Exactly solvable pieces for the SU(3) Heisenberg model on the J₁–J₂ square lattice, J = (1, 3/4)

SU(3) spins, each with three colours, sit on the infinite J₁–J₂ square lattice. Its 2D cell has one site (A), and A(1,0) is A shifted by (1,0) cells. Each cell's four bonds form two symmetry classes:
class 1, J₁ = 1: A–A(1,0), A–A(0,1) (first neighbours, making a connected net)
class 2, J₂ = 3/4: A–A(1,1), A–A(1,−1) (second neighbours, making separate nets)
H = Σ J Pᵢⱼ counts each bond once, and Pᵢⱼ swaps two sites' colours. Bound the ground-state energy per site, e.

Decimal bounds are rounded outwards (lower ones down, upper ones up). Gaps and percentages come from the printed numbers.

Let pₖ be the mean of ⟨P⟩ over class k. The classes have 2 and 2 bonds per site, so e = 2p₁ + (3/2)p₂. An operator inequality on a small piece, averaged over its symmetry copies, constrains p₁ and p₂ in any state. Minimizing e under such constraints gives a lower bound. A piece's sites are numbered as listed. The sum C of all swaps within a set equals Σ (column − row) over the boxes of its Young diagram, which has at most three rows, and subsets' diagrams combine by the Littlewood–Richardson rule. Diagrams are given by row lengths, in the order of the C terms.

Single bonds allow −1 ≤ p₁, p₂ ≤ 1, so e ≥ −7/2, with the optimum p = (−1, −1).

Stars.
(a) On the four-arm star {A, A(1,0), A(−1,0), A(0,1), A(0,−1)}, P₁₂+P₁₃+P₁₄+P₁₅ = C(1…5) − C(2…5) has minimum −2, at [2,2,1] [2,2] (C = −2, 0) and [3,1,1] [3,1] (C = 0, 2), and next −1, at [4,1] [4] (C = 5, 6). Its four bonds of class 1 give 4p₁ ≥ −2, which the last optimum's −4 violates.
(b) On the eight-arm star {A, A(1,0), A(−1,0), A(0,1), A(0,−1), A(1,1), A(1,−1), A(−1,1), A(−1,−1)}, P₁₂+P₁₃+P₁₄+P₁₅+P₁₆+P₁₇+P₁₈+P₁₉ = C(1…9) − C(2…9) has minimum −2, at [4,4,1] [4,4] (C = 6, 8), [5,3,1] [5,3] (C = 8, 10), [6,2,1] [6,2] (C = 12, 14) and others, and next −1. Its bonds 1–2, 1–3, 1–4, 1–5 (class 1) and 1–6, 1–7, 1–8, 1–9 (class 2) give 4p₁ + 4p₂ ≥ −2, which the last optimum's −8 violates.
By (a) and (b), e = (1/8)(4p₁) + (3/8)(4p₁ + 4p₂) ≥ −1/4 − 3/4 = −1, now at p = (−1/2, 0).

Simplices.
(c) On the tetrahedron {A, A(1,0), A(0,−1), A(1,−1)}, P₁₂+P₁₃+P₁₄+P₂₃+P₂₄+P₃₄ = C(1…4) has minimum −2, at [2,1,1], and next 0, at [2,2]. Its bonds 1–2, 1–3, 2–4, 3–4 (class 1) and 1–4, 2–3 (class 2) give 4p₁ + 2p₂ ≥ −2, which the last optimum's −2 just meets.
They gain nothing, as p = (−1/2, 0) still satisfies the one inequality kept for these pieces.

Complete multipartite pieces.
(d) On the square {A, A(1,1), A(1,0), A(0,1)} (opposite corners first), P₁₃+P₁₄+P₂₃+P₂₄ = C(1…4) − C(3,4) − C(1,2) has minimum −2, at [2,1,1] [2] [1,1] (C = −2, 1, −1) and [2,2] [2] [2] (C = 0, 1, 1), up to swapping like groups of sites, and next 0, for example at [2,1,1] [1,1] [1,1] (C = −2, −1, −1). Its four bonds of class 1 give 4p₁ ≥ −2, which the last optimum's −2 just meets.
They gain nothing, as p = (−1/2, 0) still satisfies all 5 inequalities kept for these pieces. The others aren't listed here.

Pieces with weighted inner bonds gain nothing, as p = (−1/2, 0) still satisfies all 50 inequalities kept for these pieces, which aren't listed here.

Trial states give upper bounds.
A group of n sites, antisymmetrized in n colours, has P = −1 inside. Between groups of n and m sites with s colours in common, ⟨P⟩ = s/(nm).
Colour {A, A(0,1)} with 1,2, {A(0,2), A(0,3)} with 1,3 and {A(0,4), A(0,5)} with 2,3, and repeat by (2,0) and (1,−3). Then p₁ = (3 × (−1) + 9 × 1/4)/12 = −1/16 and p₂ = 1/4, so e ≤ 1/4 = 0.25.
Colour {A, A(−1,0), A(0,−1)} with 1,2,3, and repeat by (1,1) and (1,−2). Then p₁ = (2 × (−1) + 4 × 1/3)/6 = −1/9 and p₂ = (−1 + 5 × 1/3)/6 = 1/9, so e ≤ −1/18 < −0.0555.
Random colours have e = 7/6, and the second state gains 11/9 on that.

Each row keeps the pieces above it, except in the last column. Gaps run from the exact fractions above to the −1/18 of the second state, relative to that gain.
pieces added | inequalities kept for these pieces (the strongest for each left side) | e ≥ | gap | e ≥ from these and single bonds
single bonds | 4 | −3.5000 | 282% | −3.5000
stars | 7 | −1.0000 | 77% | −1.0000
simplices | 1 | −1.0000 | 77% | −1.5000
complete multipartite pieces | 5 | −1.0000 | 77% | −1.1875
pieces with weighted inner bonds | 50 | −1.0000 | 77% | −1.1957
The last column also rests on:
  5p₁ + 4p₂ ≥ −3, from equal weights on the complete multipartite graph of 1 + 1 + 4 sites {A, A(1,0), A(0,1), A(0,−1), A(1,1), A(1,−1)}
  7p₁ + p₂ ≥ −4, from weights 2 (3–4, 3–5) and 1 (1–2, 1–3, 1–4, 1–5) on the 5-site piece {A, A(−1,0), A(1,1), A(1,0), A(0,1)}
  10p₁ + 8p₂ ≥ −6, from weights 3 (1–2, 1–3, 1–4, 1–5) and 2 (3–4, 3–5, 4–5) on the 5-site piece {A, A(−1,−1), A(1,0), A(0,1), A(1,1)}
  for simplices, e = (1/2)p₂ + (1/2)(4p₁ + 2p₂) ≥ −1/2 − 1 = −3/2
  for complete multipartite pieces, e = (1/32)(4p₁) + (3/8)(5p₁ + 4p₂) ≥ −1/16 − 9/8 = −19/16
  for pieces with weighted inner bonds, e = (1/46)(7p₁ + p₂) + (17/92)(10p₁ + 8p₂) ≥ −2/23 − 51/46 = −55/46
Of the inequalities kept in all rows together, 56 aren't printed above, as no bound in the table needs them.

So −1.0000 ≤ e ≤ −0.0555. The second state leaves slack 14/9 in (a) and 2 in (b). Multiplied by 1/8 and 3/8, that is 21% and 79% of the gap of 17/18. With e ≤ −1/18, single bonds and the lettered inequalities force −0.500 ≤ p₁ ≤ 0.723; p₂ ≤ 0.630.

Varying J₂ alone also uses:
  4p₂ ≥ −2, from equal weights on the four-arm star {A, A(1,1), A(1,−1), A(−1,1), A(−1,−1)}
The bound is then a broken line:
J₂ | optimal p | e ≥
0 to 1 | (−1/2, 0) | −1
1 to 2 | (0, −1/2) | −J₂